The transverse-field Ising model on a pentagonal antiprism, at Γ = 4

With Pauli matrices on 10 sites, H = C − Γ Σ Xᵢ and C = Σ J ZᵢZⱼ over 20 bonds:
J = −1 on the path 1–2–…–10, 1–5, 1–6, 1–7, 2–7, 2–8, 3–8, 3–9, 4–9, 4–10, 5–10, 6–10
Bound the lowest energy E₀.

Bounds are rounded outwards (lower ones down, upper ones up), and the values g(b) are rounded down before they are summed. Errors come from the printed bounds.

C is least, −20, in 2 configurations, such as all up. So −20 − 10×4 = −60 ≤ E₀ ≤ −40, the energy with every X = 1. Give each site half of its bonds' energy, of size at most ½Σ|J|. Xᵢ anticommutes with that, so E₀ ≥ −10×√(4² + 2²) ≥ −44.722.

No off-diagonal element is positive, so E₀ ≥ min Hψ/ψ over configurations, for any ψ > 0 (Barta). Take ψ = r^(C/2) with r = 0.871. If flipping site i raises C by 2bᵢ, then Hψ/ψ = Σ g(bᵢ) with g(b) = −b/2 − 4×0.871ᵇ, which is at least −4.303 at b = 4, −4.035 at 2, −4 at 0, −4.273 at −2, −4.951 at −4. The worst configuration at each value of C:
C | configurations | down spins of the worst | Hψ/ψ
−20 | 2 | {} | 10g(4) ≥ −43.03
−12 | 20 | {1} | 5g(4) + 4g(2) + g(−4) ≥ −42.606
−8 | 90 | {1,6} | 4g(4) + 2g(2) + 2g(0) + 2g(−2) ≥ −41.828
−4 | 170 | {2,6} | 2g(4) + 4g(2) + 2g(0) + 2g(−4) ≥ −42.648
0 | 372 | {1,4,6} | g(4) + 3g(2) + 2g(0) + 3g(−2) + g(−4) ≥ −42.178
4 | 320 | {2,4,6} | 2g(2) + 5g(0) + 3g(−4) ≥ −42.923
8 | 50 | {1,4,6,8} | 4g(0) + 4g(−2) + 2g(−4) ≥ −42.994
So Barta's bound is E₀ ≥ −43.03.

The eigenvector certifies −41.60937 ≤ E₀ ≤ −41.60936. It has mean X ≈ 0.95, and weight ≈ 0.035 on the 2 minima of C. Optimized Barta and Rayleigh bounds, with sizes counted after symmetry, and errors from that upper end relative to the 1.60936 that it gains below −40:
  log ψ ∝ C (1 parameter): −43.007 (87%) and −41.571 (2.4%)
  a weight per bond (2 parameters): −42.933 (82%) and −41.571 (2.4%)
  + ZᵢZⱼ at distance 2 (4 parameters): −42.249 (40%) and −41.6071 (0.14%)
  + all ZᵢZⱼ (5 parameters): −41.855 (15%) and −41.60864 (0.045%)
  + any function of each bᵢ (7 parameters): −41.669 (3.7%) and −41.60924 (<0.01%)
Minimizing ⟨H⟩ subject only to ⟨O†O⟩ ≥ 0 needs no enumeration. It gives −41.690 (5.0%; 16 moments) with O spanned by 1 and single Paulis, −41.690 (5.0%; 35 moments) with bond ZZ too and −41.6123 (0.18%; 221 moments, 0.5 s) with all bond strings.

The two simple lower bounds at other fields, each retuned:
Γ | anticommutation ≥ | r | Barta ≥ | E₀ ≤
0.25 | −20.16 | 0.43 | −20.09 | −20.07
1 | −22.37 | 0.625 | −21.53 | −21.25
3 | −36.06 | 0.829 | −34.18 | −32.47
10 | −101.99 | 0.9489 | −101.10 | −100.54